A correlation in the Ising antiferromagnet in a field on the square–octagon lattice

The infinite square–octagon lattice has sites A, B, C and D in each cell (x,y). The bonds are A–B, A–C, A–D(0,−1), B–C(−1,0), B–D, C–D and their translates, where a bare letter means cell 0. Each site has a spin + or −, and δᵢⱼ is 1 for equal spins and 0 otherwise, while uᵢ is 1 for + and 0 for −. The Boltzmann weight has a factor (1/3)^δᵢⱼ for each bond and (3/2)^uᵢ for each site. Up to a shift of the energy's zero, that is H = −ΣJσᵢσⱼ − hΣσᵢ with βJ = −0.549 and βh = 0.203. Bound ⟨δᵢⱼ⟩ on sites B and C(−1,0), averaged over the lattice's symmetries, in any periodic Gibbs state.

Bounds are rounded outwards (lower ones down, upper ones up), and the gaps between them come from the printed numbers.

Averaging over lattice symmetries keeps a state Gibbs. In a Gibbs state any finite set of free sites has Boltzmann probabilities given its boundary (the Dobrushin–Lanford–Ruelle equations), but the boundary's distribution is unknown. So any quantity's average lies between its least and greatest conditional mean, and terms that average to zero by symmetry may be added to it first. The tables give these conditional means, with one boundary state for each distinct row of means, and in each ⟨X⟩ is the wanted average.

Let site 0 = A be free, with the boundary 1 = B, 2 = C, 3 = D(0,−1). Take X = δ₀₃, Y = u₀, V = (u₁ + u₂ + u₃)/3 and W = u₃. By symmetry ⟨Y⟩ = ⟨V⟩ and ⟨Y⟩ = ⟨W⟩.
boundary | odds +:− | X | Y | V | W | X − (6/7)(Y − V) + (7/8)(Y − W) | X − (3/8)(Y − V) − (2/7)(Y − W)
+++ | 1:18 | 1/19 | 1/19 | 1 | 1 | 1/28 | 0.679
++− | 1:2 | 2/3 | 1/3 | 2/3 | 0 | 1.244 | 39/56
+−+ | 1:2 | 1/3 | 1/3 | 2/3 | 1 | 1/28 | 0.649
+−− | 9:2 | 2/11 | 9/11 | 1/3 | 0 | 0.482 | −0.234
−−+ | 9:2 | 9/11 | 9/11 | 1/3 | 1 | 0.244 | 0.688
−−− | 81:2 | 2/83 | 81/83 | 0 | 0 | 0.042 | −0.621
X − (6/7)(Y − V) + (7/8)(Y − W) is least at +++ and +−+, so ⟨X⟩ ≥ 1/28. X − (3/8)(Y − V) − (2/7)(Y − W) is greatest at ++−, so ⟨X⟩ ≤ 39/56.

Let sites 0 = A and 1 = B be free, with the boundary 2 = C, 3 = D(0,−1), 4 = C(−1,0), 5 = D. Take X = (δ₀₃ + δ₁₄)/2, Y = (δ₀₄ + δ₁₃)/2 and V = (δ₂₃ + δ₄₅)/2. By symmetry ⟨Y⟩ = ⟨V⟩.
boundary | odds ++:+−:−+:−− | X | Y | V | X − (1/3)(Y − V) | X − (1/5)(Y − V)
++++ | 1:18:18:36 | 19/73 | 19/73 | 1 | 0.507 | 0.408
+++− | 1:2:18:4 | 11/25 | 11/25 | 1/2 | 0.460 | 113/250
++−+ | 1:2:18:4 | 9/50 | 41/50 | 1/2 | 0.073 | 0.116
++−− | 9:2:162:4 | 17/354 | 337/354 | 1 | 34/531 | 0.058
+−+− | 9:18:18:4 | 1/2 | 1/2 | 0 | 0.333 | 0.400
+−−+ | 9:18:18:4 | 22/49 | 22/49 | 0 | 0.299 | 0.359
+−−− | 81:18:162:4 | 94/265 | 94/265 | 1/2 | 0.403 | 0.384
−++− | 9:18:18:4 | 27/49 | 27/49 | 0 | 0.367 | 0.441
−+−− | 81:18:162:4 | 121/530 | 409/530 | 1/2 | 0.138 | 0.174
−−−− | 729:162:162:4 | 0.157 | 0.157 | 1 | 0.438 | 0.326
X − (1/3)(Y − V) is least at ++−−, so ⟨X⟩ ≥ 34/531. X − (1/5)(Y − V) is greatest at +++−, so ⟨X⟩ ≤ 113/250.

Let sites 0 = B(0,−1), 1 = D(0,−1) and 2 = A be free, with the boundary 3 = A(0,−1), 4 = C(−1,−1), 5 = C(0,−1), 6 = B, 7 = C. Take X = δ₀₄, Y = δ₁₂, V = δ₀₂ and W = δ₂₅. By symmetry ⟨X⟩ = ⟨Y⟩ and ⟨V⟩ = ⟨W⟩.
boundary | X | Y | V | W | X − (8/7)(X − Y) − (12/49)(V − W) | X − (3/5)(X − Y) − (1/5)(V − W)
+++++ | 73/523 | 127/523 | 415/523 | 73/523 | 0.097 | 0.071
++++− | 25/123 | 31/123 | 21/41 | 73/123 | 0.279 | 0.249
+++−− | 177/707 | 183/707 | 215/707 | 657/707 | 0.413 | 0.380
++−++ | 25/379 | 31/379 | 335/379 | 354/379 | 0.0963 | 0.085
++−+− | 49/579 | 61/193 | 359/579 | 118/193 | 0.347 | 0.222
++−−− | 0.111 | 517/793 | 0.242 | 118/793 | 0.706 | 0.417
+−+++ | 50/123 | 47/123 | 21/41 | 25/123 | 0.303 | 0.330
+−++− | 98/323 | 71/323 | 215/323 | 225/323 | 0.215 | 0.259
+−+−− | 0.250 | 0.135 | 0.746 | 0.954 | 0.170 | 0.223
+−−++ | 118/193 | 71/579 | 359/579 | 530/579 | 0.125 | 0.377
+−−+− | 530/971 | 287/971 | 575/971 | 530/971 | 0.248 | 0.386
+−−−− | 0.470 | 0.496 | 229/409 | 0.118 | 0.391 | 0.397
−++++ | 73/123 | 47/123 | 21/41 | 25/123 | 0.276 | 0.405
−+++− | 225/323 | 71/323 | 215/323 | 225/323 | 0.159 | 0.417
−++−− | 0.7504 | 0.1352 | 0.7456 | 0.9538 | 0.098 | 0.4229
−+−++ | 75/193 | 71/579 | 359/579 | 530/579 | 0.157 | 0.288
−+−+− | 441/971 | 287/971 | 575/971 | 530/971 | 0.262 | 0.350
−+−−− | 0.530 | 0.496 | 229/409 | 0.118 | 0.383 | 0.421
−−+++ | 50/707 | 49/101 | 215/707 | 177/707 | 0.531 | 0.309
−−++− | 98/2123 | 0.2030 | 0.7456 | 0.7504 | 0.227 | 0.141
−−+−− | 0.03565 | 0.08226 | 0.93462 | 0.96435 | 0.0962 | 0.070
−−−++ | 118/793 | 0.181 | 0.242 | 0.889 | 0.344 | 0.298
−−−+− | 0.118 | 0.272 | 229/409 | 0.470 | 0.272 | 0.192
−−−−− | 0.090 | 0.354 | 0.849 | 0.090 | 0.206 | 0.097
X − (8/7)(X − Y) − (12/49)(V − W) is least at −−+−−, so ⟨X⟩ ≥ 0.0962. X − (3/5)(X − Y) − (1/5)(V − W) is greatest at −++−−, so ⟨X⟩ ≤ 0.4229.

Using every such identity gives a linear program for the boundary states' probabilities. Each row below adds one set of free sites, which replaces any that it contains. Gaps are relative to |⟨δᵢⱼ⟩ − 1/2|, the distance from random states, which is 0.261 at the Monte Carlo estimate ⟨δᵢⱼ⟩ ≈ 0.239.
region added | unknowns | ⟨δᵢⱼ⟩ ≥ | ⟨δᵢⱼ⟩ ≤ | gap | time
each single site | 6 | 0.038 | 0.692 | 251% | <0.01 s
D(0,−1), A | 7 | 0.078 | 0.595 | 198% | <0.01 s
A, B | 17 | 0.094 | 0.414 | 123% | 0.01 s
A, B, C | 19 | 0.100 | 0.414 | 120% | 0.02 s
B(0,−1), D(0,−1), A | 44 | 0.113 | 0.358 | 94% | 0.04 s
A, B, C, D | 38 | 0.113 | 0.353 | 92% | 0.03 s
A, B, C, D, A(0,1) | 20 | 0.131 | 0.343 | 81% | 0.02 s
D(0,−1), A, B, C, D, A(0,1) | 24 | 0.131 | 0.342 | 81% | 0.02 s
A, B, C, D, A(0,1), B(0,1), C(0,1) | 64 | 0.164 | 0.309 | 56% | 0.1 s
A, B, C, D, A(0,1), B(0,1), C(0,1), D(0,1) | 48 | 0.167 | 0.306 | 53% | 0.07 s

In row 9, the range is [0.119, 0.503] from one region and its own symmetries alone, [0.142, 0.360] with identities between single sites and [0.164, 0.309] with those between pairs. The largest shifts, in total variation, that each neighbour alone can cause in a site's distribution sum to as much as 3×16/33 ≈ 1.45, so Dobrushin's criterion does not apply. With the weight (1/3)^(δᵢⱼ) changed to w^(δᵢⱼ), row 9 gives [0.006, 0.304] at w = 1/8, [0.032, 0.297] at w = 1/5, [0.322, 0.353] at w = 1/2 and [0.408, 0.412] at w = 2/3.